Raising a lower bound with T1 and T2 operators, a few at a time: 7 electrons in 5 orbitals of Cu(SH)₂ with its Cu–S4 bond stretched to 4.15 Å

Cu(SH)₂, bent to 120°, with its Cu–S4 bond stretched from 2.15 to 4.15 Å. Bond lengths in Å: S4–H5 1.34. We keep 7 electrons in 5 atom-centred combinations of ROHF/def2-SVP orbitals of the doublet, and freeze the other 56. They are 1 = s(S4), 2 = sp(S4→H5), 3 = s(H5), 4 = p(S4), 5 = p′(S4).

Let a_p and b_p remove an up and a down electron from orbital p, and E_pq = a_p†a_q + b_p†b_q. Then H = Σ h_pq E_pq + ½ Σ (pq|rs) (E_pq E_rs − δ_qr E_ps) is defined by these rounded integrals, with h_pq = h_qp and (pq|rs) = (qp|rs) = (rs|pq). Any others are set to zero. That can drop small repulsion integrals, apart from their mean field, which we add to h. With that and the rounding, this H is only a model of the active space. Energies are in millihartree.
h11 = −3297, h22 = −3163, h33 = −2525, h44 = −2892, h55 = −2904, h12 = −260, h13 = −97, h15 = −3, h23 = −366, h25 = −2, h35 = 1
(11|11) = 556, (11|22) = 459, (11|33) = 287, (11|44) = 464, (11|55) = 466, (22|22) = 601, (22|33) = 434, (22|44) = 461, (22|55) = 463, (33|33) = 790, (33|44) = 321, (33|55) = 321, (44|44) = 474, (44|55) = 422, (55|55) = 477
(12|12) = 57, (13|13) = 9, (14|14) = 92, (15|15) = 92, (23|23) = 17, (24|24) = 44, (25|25) = 44, (34|34) = 4, (35|35) = 4, (45|45) = 26
(11|12) = −29, (11|13) = 23, (11|23) = −17, (22|12) = 62, (22|13) = −3, (22|23) = 28, (33|12) = 55, (33|13) = −46, (33|23) = 34, (44|12) = 26, (44|13) = 4, (44|23) = 2, (55|12) = 26, (55|13) = 4, (55|15) = 2, (55|23) = 2
(12|13) = −17, (12|23) = 16, (13|23) = −4, (14|24) = 31, (14|34) = 3, (15|25) = 31, (15|35) = 2, (24|34) = 2

E₀ is the lowest energy of this finite-basis H for 7 electrons with total spin 1/2. ⟨H⟩ is linear in the moments γ_pq = ⟨E_pq⟩ and Γ(pq|rs) = ⟨E_pq E_rs⟩ − δ_qr γ_ps, the spin-free one- and two-electron reduced density matrices (RDMs). As H is real, we can take the state to be real, with γ_pq = γ_qp and Γ(pq|rs) = Γ(rs|pq) = Γ(qp|sr). Minimizing ⟨H⟩ over all values of the moments that meet a chosen set of necessary conditions is a semidefinite program, and gives a lower bound (the variational 2-RDM method, or bootstrap).

Our operators are the excitations E_pq, the triplet excitations M_pq = √6 b_p†a_q, the singlet pairs S_pq = b_q a_p + b_p a_q, the triplet pairs T_pq = √6 a_q a_p, the hole pairs S† and T†, and c_p = √2 a_p and c†. The square roots only clear fractions. Averaging a state over all directions of its spin leaves γ and Γ unchanged, so we always do so, for trial states too. Then γ and Γ determine the averages of our operators' products, through ⟨a_p†a_q⟩ = γ_pq/2, ⟨a_p†b_r†b_s a_q⟩ = [2Γ(pq|rs) + Γ(ps|rq)]/6 and ⟨a_p†a_r†a_s a_q⟩ = [Γ(pq|rs) − Γ(ps|rq)]/6, and the same with a and b exchanged.

The N-representability conditions that we impose are:
- Sum rules, two for the number of electrons and one for the total spin: Σ γ_pp = 7, Σ_r Γ(pq|rr) = 6γ_pq and Σ Γ(pq|qp) = −12.
- The square O†O has ⟨O†O⟩ ≥ 0 for every real combination O of the operators in a chosen basis, so that their moment matrix ⟨A†B⟩ is positive semidefinite. It has a block for each type of operator, and the constant 1 counts as type E. Complete blocks give the P (S, T), Q (S†, T†) and G (E, M) conditions.

For a cubic operator O, the three-body terms cancel in the anticommutator {O†, O} = O†O + OO†, which we take as its square. So ⟨{O†, O}⟩ ≥ 0 is one more condition on the same moments (Erdahl). Cubic operators in the basis get blocks of their own, with entries ⟨{A†, B}⟩. The blocks Ec and Ma hold the products E_pq c_r (spin 1/2) and M_pq a_r (spin 3/2), and if complete they give the T2 condition. Sc and Ta hold S_pq c_r (spin 1/2) and T_pq a_r (spin 3/2), and give T1. Not all are independent, as S_pq c_r + S_qr c_p + S_rp c_q = 0. As in the T2′ condition, block Ec can also take linear operators L′ and L″, through ⟨(O + L′)†(O + L′) + (O + L″)(O + L″)†⟩ ≥ 0. We still write this as ⟨{O†, O}⟩, counting L′ and L″ among O's terms and marking them, as in c1′ and c1″.

This H is small enough to diagonalize, so we do that first. To make a trial state, we take the main kets of the exact lowest state, and optimize and round their amplitudes. This trial state, which we don't normalize, gives an upper bound. In its kets, pq creates the singlet pair a_p†b_q† + a_q†b_p†, pp creates a_p†b_p†, and a lone p creates a_p†.
ψ = 200|11 23 55 4⟩ + 175|11 22 55 4⟩ + 145|11 33 55 4⟩ + 11|11 24 55 3⟩ − 10|22 33 55 4⟩ − 7|12 33 55 4⟩ − 6|11 22 33 4⟩ − 6|13 22 55 4⟩ + 4|14 22 55 3⟩ − 3|14 33 55 2⟩
Its energy is U ≈ −13043.350, and its correlation energy, counted from the determinant of its most occupied natural orbitals, is 16.8. The orbitals hold 2.00, 1.08, 0.93, 1.00 and 2.00 electrons, each rounded separately. By the gap we mean U minus the lower bound, and by a gain or loss a rise or fall of the lower bound. We also use E₀ to judge our progress and decide when to stop.

We start with every linear and quadratic operator in the basis. The bound is then −13044.648.

At each step we look for single operators or small groups that would rule out the current minimizer, and shortlist them, mainly by cheap estimates that use ψ. We try each candidate by solving again, and keep the one that raises the bound most per operator. Those that we show or work through are picked afterwards: the winner, and a sample that favours large gains and violations. Choices are made before rounding, and ties or very near ties are broken arbitrarily. Gains, losses and computed bounds follow from the rounded gaps, so a very small gain or loss shows as zero. Moments, matrix entries, weights and other diagnostics are each rounded from unrounded values, so they can disagree in the last digits, or show as zero when small. Numbers are computed in floating point unless they are called proved. Proved bounds are rounded outwards, and the windows between them come from the printed numbers, as do percentages. By the minimizer we mean the optimal moments, taken near their analytic centre if they aren't unique.

The dual solution is a certificate: it writes ⟨H⟩ as the bound plus nonnegative terms, such as weighted squares. A term's slack is its value in ψ, so the slacks add up to the gap and show where the bound, or ψ, falls short. In a tight certificate, an operator's square can therefore have a large weight only if the operator nearly annihilates ψ. A certificate's split into squares isn't unique, so squares that we quote in different places can come from different splits. If a square averages to −v at the minimizer, forcing it up to zero should raise the bound by about kv²/2, where k is its stiffness. A new operator often gains more than that, since it allows other squares too. One extra solve gives the stiffness of every square: 1/k = gᵀ(∇²Φ)⁻¹g, where g is the gradient of that average with respect to the independent moments, and Φ = −μ Σ log det is the interior-point solver's barrier, summed over the blocks and scalar inequalities, at the central path's point with μ = gap/200.

Step 1. The gap is 1.298. We try 22 candidates, and show 9.
Terms with most slack, taking at most one from each block: the square of M23 − 0.74 M22 − 0.25 M12 − 0.16 M32 + … with weight 88 has 0.35; the square of S55† + 0.56 S11† + 0.29 S44† + 0.21 S22† + … with weight 66 has 0.13; the square of T13† + 0.95 T23† − 0.82 T12† + … with weight 18 has 0.12.
(a) The minimizer has γ44 = 1.04 (1.00 in ψ) and Γ(24|42) = −0.63 (−0.59 in ψ; coefficient 44 in ⟨H⟩, counting every term with this moment). For A = S24c3, B = S34c2, C = S22c4 and D = S33c4,
⟨{A†, A}⟩ = 4 − 2γ22 − 2γ33 − 2γ44 + Γ(22|33) + 2Γ(22|44) + 2Γ(24|42) + Γ(33|44) = 0.455
⟨{A†, B}⟩ = −2 + γ22 + γ33 + γ44 − Γ(22|44) + Γ(23|32) − Γ(24|42) − Γ(33|44) − Γ(34|43) = 0.592, ⟨{B†, B}⟩ = 4 − 2γ22 − 2γ33 − 2γ44 + Γ(22|33) + Γ(22|44) + 2Γ(33|44) + 2Γ(34|43) = 0.738
⟨{A†, C}⟩ = 2γ23 − 2Γ(22|23) + 2Γ(24|43) = −0.105, ⟨{B†, C}⟩ = 2γ23 − 2Γ(22|23) − 2Γ(23|44) − 2Γ(24|43) = −0.141, ⟨{C†, C}⟩ = 8 − 8γ22 − 4γ44 + 4Γ(22|22) + 4Γ(22|44) = 1.65
⟨{A†, D}⟩ = 2γ23 − 2Γ(23|33) − 2Γ(23|44) − 2Γ(24|43) = 0.043, ⟨{B†, D}⟩ = 2γ23 − 2Γ(23|33) + 2Γ(24|43) = 0.078, ⟨{C†, D}⟩ = 4Γ(23|23) = 1.587, ⟨{D†, D}⟩ = 8 − 8γ33 − 4γ44 + 4Γ(33|33) + 4Γ(33|44) = 1.61
So O = A − 0.9B − 0.4C + 0.4D has ⟨{O†, O}⟩ = −0.038, against 0.016 in ψ.
Adding S22c4, S24c3, S33c4 and S34c2 would give the enlarged matrix the lowest eigenvalue −0.019, whose eigenvector's square has stiffness 150, which suggests a gain of 0.027. They gain 0.017.
(b) The minimizer has Γ(24|42) = −0.63 (−0.59 in ψ; coefficient 44 in ⟨H⟩). For A = E42c3 and B = E43c2,
⟨{A†, A}⟩ = 2γ44 + Γ(22|33) + 2Γ(24|42) − Γ(33|44) = 0.452
⟨{A†, B}⟩ = −γ44 + Γ(23|32) − Γ(24|42) − Γ(34|43) = 0.593, ⟨{B†, B}⟩ = 2γ44 + Γ(22|33) − Γ(22|44) + 2Γ(34|43) = 0.735
So O = A − 0.8B has ⟨{O†, O}⟩ = −0.026, against 0.011 in ψ.
Adding E42c3 and E43c2 would give eigenvalue −0.017 and stiffness 190, so we expect 0.027. They gain 0.026, though neither helps alone.
Gains from other candidates: E22c4, E24c2, E33c4 and E34c3 → 0.039; E41c2, E42c3 and E43c2 → 0.031; M22a3, M32a3, M42a4 and M43a4 → 0.271; M22a3, M32a3 and M43a4 → 0.191; M31a2, M32a3 and M42a4 → 0.061; M32a3 and M42a4 → 0.011; M33a5 and M52a3 → 0.005.
We keep M22a3, M32a3, M42a4 and M43a4.

Step 2. The gap is 1.027. We try 22 candidates, and show 5.
Gains from some candidates: M21a2, M21a3 and M53a5 → 0.116; M22a5 → 0.019; M23a5 → 0.019; M52a3 → 0.009; M53a5 → 0.015.
A larger group can help where its members can't. So when progress is slow, we may also add many of a block's operators at once, and repeatedly drop those that the certificate needs least. Of the groups along the way that are small enough for one step (never over 14) and keep over 15% of the gain that the pruning starts with, we take the one that gains most per operator. Blocks that are hardly violated or lack fewer than four operators are left out. A dash means that the operators added gain too little to be worth pruning, or that pruning left no such group. In block Ec the pruning starts from only 64 of the missing operators.
block | lowest eigenvalue if complete | missing operators | gain from all | group left by pruning | its gain | per operator
Ec | −0.019 | 135 | 0.999 | E12c2, E13c3, E22c1, E22c3, E23c3, E31c1, E33c1, E33c2, E33c3, E35c5, E44c2, E44c3, E55c2, E55c3 | 0.219 | 0.016
Ma | −0.0052 | 46 | 0.383 | M21a2, M21a3, M41a4, M53a5 | 0.222 | 0.056
Sc | −0.026 | 50 | 0.490 | S11c3, S22c1, S22c3, S23c1, S33c1, S33c2, S44c3, S55c1, S55c2, S55c3 | 0.299 | 0.030
We keep M21a2, M21a3, M41a4 and M53a5.

Step 3. The gap is 0.805. We try 23 candidates, and show 10.
Slack in each block or other part of the certificate, leaving out any that rounds to zero: E 0.04, M 0.08, S 0.07, S† 0.11, T† 0.13, Ma 0.38.
Terms with most slack: the square of M22a3 + 0.82 M21a3 − 0.73 M32a3 − 0.61 M21a2 + … with weight 45 has 0.38; the square of T45† + 0.12 T14† + 0.03 T34† + … with weight 58 has 0.09.
For A = M11a3, B = M21a2 and C = M41a4,
⟨{A†, A}⟩ = 3γ11 − 3Γ(11|11) − Γ(11|33) − 2Γ(13|31) = 0.00154
⟨{A†, B}⟩ = −2Γ(12|23) − Γ(13|22) = 0.0477, ⟨{B†, B}⟩ = 3γ22 − Γ(11|22) − 2Γ(12|21) − 3Γ(22|22) = 1.78
⟨{A†, C}⟩ = −Γ(13|44) − 2Γ(14|43) = −0.039, ⟨{B†, C}⟩ = −Γ(22|44) − 2Γ(24|42) = 0.13, ⟨{C†, C}⟩ = 3γ44 − Γ(11|44) − 2Γ(14|41) − 3Γ(44|44) = 2.95
So O = A − 0.03B + 0.01C has ⟨{O†, O}⟩ = −0.00028, against 0.00069 in ψ.
Adding M11a3 would give eigenvalue −0.00068 and stiffness 15000, so we expect 0.003. It gains 0.008.
Other candidates:
add | lowest eigenvector of the enlarged matrix | eigenvalue −v | eigenvector's square in ψ | k | kv²/2 | gain
E42c3, E43c2 | 0.8 E42c3 − 0.6 E43c2 | −0.010 | 0.0067 | 190 | 0.010 | 0.023
M11a2 | M11a2 + 0.1 M32a3 + 0.1 M22a3 + 0.1 M21a2 + … | −0.00052 | 0.0010 | 12000 | 0.002 | 0.001
M21a5 | 0.6 M21a3 + 0.5 M22a3 − 0.5 M32a3 + 0.011 M21a5 + … | −0.00029 | 0.0034 | 160000 | 0.007 | 0.020
M22a5 | 0.7 M22a3 − 0.5 M32a3 + 0.4 M21a3 + 0.03 M22a5 + … | −0.0010 | 0.0046 | 28000 | 0.014 | 0.041
M23a5 | 0.7 M22a3 − 0.5 M32a3 + 0.4 M21a3 + 0.03 M23a5 + … | −0.0010 | 0.0046 | 24000 | 0.012 | 0.038
M32a5 | 0.7 M22a3 − 0.6 M32a3 + 0.4 M21a3 − 0.03 M32a5 + … | −0.0010 | 0.0046 | 26000 | 0.013 | 0.042
M33a5 | 0.7 M22a3 − 0.5 M32a3 + 0.4 M21a3 − 0.03 M33a5 + … | −0.0010 | 0.0046 | 28000 | 0.014 | 0.041
M52a3 | 0.6 M52a3 − 0.6 M22a3 + 0.5 M32a3 − 0.2 M21a3 + … | −0.0020 | 0.0039 | 2200 | 0.004 | 0.018
M52a5 | 0.8 M32a3 − 0.4 M21a3 + 0.4 M21a2 + 0.1 M52a5 + … | −0.00061 | 0.0024 | 2700 | 0.001 | 0.011
We keep M32a5, which takes two electrons from sp(S4→H5) and p′(S4) and puts one into s(H5).

Step 4. The gap is 0.763. We try 28 candidates, and show 5.
Gains from some candidates: E42c3 and E43c2 → 0.028; M11a2 → 0.000; M12a3 → 0.014; M52a5 → 0.014; S24c3 and S34c2 → 0.014.
We again add many operators at once and prune them. In block Ec the pruning starts from only 64 of the missing operators.
block | lowest eigenvalue if complete | missing operators | gain from all | group left by pruning | its gain | per operator
Ec | −0.020 | 135 | 0.735 | E42c3, E43c2 | 0.028 | 0.014
Ma | −0.0047 | 41 | 0.119 | M11a4, M12a4, M13a4, M21a4, M31a4, M52a5 | 0.074 | 0.012
Sc | −0.022 | 50 | 0.302 | S11c3, S22c1, S22c3, S23c1, S33c1, S33c2, S44c3, S55c1, S55c2, S55c3 | 0.177 | 0.018
We keep S11c3, S22c1, S22c3, S23c1, S33c1, S33c2, S44c3, S55c1, S55c2 and S55c3.

Step 5. The gap is 0.586. We try 37 candidates, and show 7.
Terms with most slack: the square of M32a3 − 0.74 M21a3 − 0.71 M22a3 + 0.57 M21a2 + … with weight 33 has 0.25; the square of S33c1 − 0.99 S22c1 + 0.86 S22c3 − 0.65 S33c2 + … with weight 13 has 0.10; the square of M13 + 0.7 M23 − 0.68 M32 − 0.68 M22 + … with weight 78 has 0.07.
Gains from some candidates: E42c3 and E43c2 → 0.008; M52a3 → 0.000; M52a5 → 0.012; S11c2 → 0.016; S11c2, S13c2 and S25c3 → 0.058; S24c3 and S34c2 → 0.010; S35c1 → 0.016.
We again add many operators at once and prune them. In block Ec the pruning starts from only 64 of the missing operators.
block | lowest eigenvalue if complete | missing operators | gain from all | group left by pruning | its gain | per operator
Ec | −0.019 | 135 | 0.558 | E12c1, E12c3, E22c1, E22c2, E23c3, E25c5, E32c2, E32c3, E33c1, E33c3, E35c5, E44c2, E55c2, c1′ | 0.051 | 0.0036
Ma | −0.0054 | 41 | 0.063 | M31a2, M31a3, M52a5 | 0.028 | 0.0093
Sc | −0.031 | 40 | 0.125 | S11c2, S24c1, S24c3, S34c1, S34c2, S35c2, S44c1, S44c2 | 0.079 | 0.010
We keep S11c2, S13c2 and S25c3.

Step 6. The gap is 0.528. We try 40 candidates, and show 8.
Slack by part: E 0.01, M 0.06, S† 0.06, T† 0.03, Ma 0.24, Sc 0.13.
(a) The minimizer has γ44 = 1.023 (1.000 in ψ) and Γ(24|42) = −0.611 (−0.587 in ψ; coefficient 44 in ⟨H⟩). For A = S24c3 and B = S34c2,
⟨{A†, A}⟩ = 4 − 2γ22 − 2γ33 − 2γ44 + Γ(22|33) + 2Γ(22|44) + 2Γ(24|42) + Γ(33|44) = 0.478
⟨{A†, B}⟩ = −2 + γ22 + γ33 + γ44 − Γ(22|44) + Γ(23|32) − Γ(24|42) − Γ(33|44) − Γ(34|43) = 0.591, ⟨{B†, B}⟩ = 4 − 2γ22 − 2γ33 − 2γ44 + Γ(22|33) + Γ(22|44) + 2Γ(33|44) + 2Γ(34|43) = 0.712
So O = A − 0.8B has ⟨{O†, O}⟩ = −0.012, against 0.011 in ψ.
Adding S24c3 and S34c2 would give eigenvalue −0.0075 and stiffness 230, so we expect 0.006. They gain 0.013, though neither helps alone.
(b) The minimizer has Γ(12|33) = 0.0014 (0.0006 in ψ; coefficient 110 in ⟨H⟩). For A = M11a3, B = M21a3, C = M21a2 and D = M41a4,
⟨{A†, A}⟩ = 3γ11 − 3Γ(11|11) − Γ(11|33) − 2Γ(13|31) = 0.00143
⟨{A†, B}⟩ = 3γ12 − 3Γ(11|12) − 2Γ(12|33) − Γ(13|32) = 0.03602, ⟨{B†, B}⟩ = 3γ22 − 2Γ(11|22) + Γ(11|33) − Γ(12|21) − Γ(13|31) − 2Γ(22|33) − Γ(23|32) = 0.9859
⟨{A†, C}⟩ = −2Γ(12|23) − Γ(13|22) = 0.04781, ⟨{B†, C}⟩ = Γ(11|23) − Γ(12|31) − 3Γ(22|23) = 1.3207, ⟨{C†, C}⟩ = 3γ22 − Γ(11|22) − 2Γ(12|21) − 3Γ(22|22) = 1.7804
⟨{A†, D}⟩ = −Γ(13|44) − 2Γ(14|43) = −0.034, ⟨{B†, D}⟩ = −Γ(23|44) − 2Γ(24|43) = −0.023, ⟨{C†, D}⟩ = −Γ(22|44) − 2Γ(24|42) = 0.119, ⟨{D†, D}⟩ = 3γ44 − Γ(11|44) − 2Γ(14|41) − 3Γ(44|44) = 2.93
So O = A + 0.3B − 0.25C + 0.02D has ⟨{O†, O}⟩ = −0.00062, against 0.0011 in ψ.
Adding M11a3 would give eigenvalue −0.00077 and stiffness 18000, so we expect 0.005. It gains 0.009.
(c) The minimizer has Γ(24|42) = −0.611 (−0.587 in ψ; coefficient 44 in ⟨H⟩). For A = E42c3 and B = E43c2,
⟨{A†, A}⟩ = 2γ44 + Γ(22|33) + 2Γ(24|42) − Γ(33|44) = 0.479
⟨{A†, B}⟩ = −γ44 + Γ(23|32) − Γ(24|42) − Γ(34|43) = 0.5908, ⟨{B†, B}⟩ = 2γ44 + Γ(22|33) − Γ(22|44) + 2Γ(34|43) = 0.712
So O = A − 0.8B has ⟨{O†, O}⟩ = −0.011, against 0.011 in ψ.
Adding E42c3 and E43c2 would give eigenvalue −0.0069 and stiffness 220, so we expect 0.005. They gain 0.012, though neither helps alone.
Gains from other candidates: M23a5 → 0.000; M52a3 → 0.000; S15c3 → 0.004; S25c1 → 0.006; S35c2 → 0.001.
We keep M11a3, which takes two electrons from s(S4) and s(H5) and puts one into s(S4). The new certificate has M11a3 in the square of M11a3 + M21a3 − 0.81 M21a2 − 0.52 M22a3 + …, with weight 8.7, and its cross terms with M11a3 supply 18 of the coefficient 57 of Γ(12|21) in ⟨H⟩.

Step 7. The gap is 0.519. We try 43 candidates, and show 5.
Gains from some candidates: E41c2, E42c3 and E43c2 → 0.012; M31a3 → 0.006; S12c5 and S22c5 → 0.002; S24c3 and S34c2 → 0.008; S25c1 → 0.007.
We again add many operators at once and prune them. In block Ec the pruning starts from only 64 of the missing operators.
block | lowest eigenvalue if complete | missing operators | gain from all | group left by pruning | its gain | per operator
Ec | −0.017 | 135 | 0.491 | E22c4, E24c2, E33c4, E34c3 | 0.031 | 0.0078
Ma | −0.0076 | 40 | 0.060 | M31a2, M31a3, M52a5 | 0.035 | 0.012
Sc | −0.028 | 37 | 0.058 | S24c1, S24c3, S34c1, S34c2, S44c1 | 0.029 | 0.0058
We keep M31a2, M31a3 and M52a5.

Step 8. The gap is 0.484. We try 37 candidates, and show 7.
Gains from some candidates: E41c2, E42c3 and E43c2 → 0.008; E42c3 and E43c2 → 0.004; M11a2 → 0.007; M12a3 → 0.003; M51a5 → 0.001; S25c1 → 0.005; S44c2 → 0.002.
We again add many operators at once and prune them. In block Ec the pruning starts from only 64 of the missing operators.
block | lowest eigenvalue if complete | missing operators | gain from all | group left by pruning | its gain | per operator
Ec | −0.012 | 135 | 0.456 | E11c2, E12c1, E12c2, E13c3, E21c2, E21c3, E22c2, E23c1, E23c3, E32c3, E33c1, E33c2, E33c3, c1′ | 0.048 | 0.0034
Ma | −0.0050 | 37 | 0.025 | M11a2, M11a4, M12a4, M13a4, M21a4, M31a4, M51a5 | 0.015 | 0.0021
Sc | −0.018 | 37 | 0.040 | S24c1, S24c3, S25c1, S34c1, S34c2, S44c1 | 0.023 | 0.0038
We keep M11a2, which takes two electrons from s(S4) and sp(S4→H5) and puts one into s(S4).

With 27 operators added, the bound is −13043.827 and the gap is 0.477. We stop here, after trying two more steps and undoing them, because they gain little per operator. The first one's best candidate, S25c1, would gain only 0.006. Adding many operators at once and pruning them gives no better small group.

To judge what completing one block would gain, we can add up kv²/2 over the negative eigenvectors that it would have at the last minimizer:
block | lowest eigenvalue | Σ kv²/2 | gain
Ec | −0.013 | 0.16 | 0.449
Ma | −0.0055 | 0.006 | 0.018
Sc | −0.020 | 0.013 | 0.043
Ta | 0.0040 | 0 | 0.000
Completing every cubic block would leave a gap of 0.027.

To see which of the first 7 choices still matter, we take each out of the final basis in turn:
operators | gain when added | loss if removed now
M22a3, M32a3, M42a4, M43a4 | 0.271 | 0.261
M21a2, M21a3, M41a4, M53a5 | 0.222 | 0.057
M32a5 | 0.042 | 0.028
S11c3, S22c1, S22c3, S23c1, S33c1, S33c2, S44c3, S55c1, S55c2, S55c3 | 0.177 | 0.226
S11c2, S13c2, S25c3 | 0.058 | 0.072
M11a3 | 0.009 | 0.006
M31a2, M31a3, M52a5 | 0.035 | 0.041

A cheaper search takes the candidate with the highest score per operator at each step, without trying the others. Let −v be the lowest eigenvalue that the candidate's block would have at the minimizer, and s the average in ψ of that eigenvector's square. To offset the factors √6, we divide the violations in blocks Ma and Ta by 1.5 before comparing them. From the same start, each score picks up to 19 operators, and stops sooner if it finds no candidate that fits. These are its picks, and the gap after each:
By the violation v: E42c3 and E43c2 → 1.272; E52c3 and E53c2 → 1.222; E35c3 → 1.177; E41c2 → 1.146; E33c5 → 1.119; E53c3 → 1.095; E52c2 → 1.091; E41c3 → 1.077; E42c2 and E43c3 → 1.060; M22a4, M23a4, M32a4 and M33a4 → 1.001; c3′ → 0.994; M13a4 → 0.970; E34c3 → 0.955.
By the relative violation v/(v + s): E42c3 and E43c2 → 1.272; M22a4 and M33a4 → 1.215; M11a4 → 1.171; M31a4 → 1.158; M12a4 → 1.145; M23a4 and M32a4 → 1.140; M13a4 and M21a4 → 1.095; M42a3 → 1.090; E42c2 and E43c3 → 0.964; E42c1 and E43c1 → 0.899; M34a5 → 0.893; E41c2 → 0.871; E34c3 → 0.837.
By their product v²/(v + s): E42c3 and E43c2 → 1.272; E22c5, E25c2, E52c3 and E53c2 → 1.146; E41c2 → 1.114; E53c3 → 1.090; E52c2 → 1.086; M22a4, M23a4, M32a4 and M33a4 → 1.084; M13a4 and M31a4 → 1.082; E42c2 and E43c3 → 0.970; E41c3 → 0.953; M11a4 → 0.944.
By the estimate kv²/2, capped at gap × v/(v + s): M22a3, M32a3, M42a4 and M43a4 → 1.027; M21a2, M21a3 and M53a5 → 0.911; M41a4 → 0.805; M33a5 → 0.764; E42c2, E42c3, E43c2 and E43c3 → 0.732; M11a2 and M11a3 → 0.721; E41c2, E42c1 and E43c1 → 0.706; M31a3 → 0.701.
The search above, which also added many operators at once and pruned them, left 0.586 after 19 operators.

The sum-of-squares certificate for the conditions that we chose, rounded to rational numbers and verified in exact arithmetic, proves E₀ ≥ −13043.827. These are some of its main squares:
weight | operator | slack
94 | M13 − 0.7 M12 + 0.51 M23 − 0.45 M22 + … | 0.044
68 | E33 − 0.85 E13 − 0.76 E22 + 0.75 E23 + … | 0.006
47 | M22a3 − 0.43 M32a3 − 0.36 M31a3 + 0.29 M31a2 + … | 0.176
38 | S33c2 − 0.63 S23c1 + 0.51 S22c1 + 0.28 S33c1 + … | 0.054
33 | S22c3 + 0.73 S33c1 − 0.43 S23c1 − 0.37 S13c2 + … | 0.078
15 | M32a3 − 0.99 M21a3 + 0.79 M21a2 + 0.57 M11a2 + … | 0.053
To see why S22c1 and S23c1 go together, note that S22c1|11 22 55 4⟩ = S23c1|11 23 55 4⟩. These kets have amplitudes 175 and 200 in ψ, so they cancel in S22c1 − 0.88 S23c1. Its square averages to 0.012 in ψ, against 1.9 for S22c1 alone.
Note that S33c1|11 33 55 4⟩ = S23c1|11 23 55 4⟩. These kets have amplitudes 145 and 200 in ψ, so they cancel in S33c1 − 0.72 S23c1. Its square averages to 0.009 in ψ, against 1.3 for S33c1 alone.
Note that M21a3|11 33 55 4⟩ = M21a2|11 23 55 4⟩. These kets have amplitudes 145 and 200 in ψ, so they cancel in M21a3 − 0.72 M21a2. Its square averages to 0.007 in ψ, against 1.0 for M21a3 alone.

With the trial state, we have proved −13043.827 ≤ E₀ ≤ −13043.349, a window of 0.478, or 2.8% of ψ's correlation energy. Our earlier diagonalization gave E₀ ≈ −13043.377, so the lower bound is off by 0.450 and the upper by 0.028.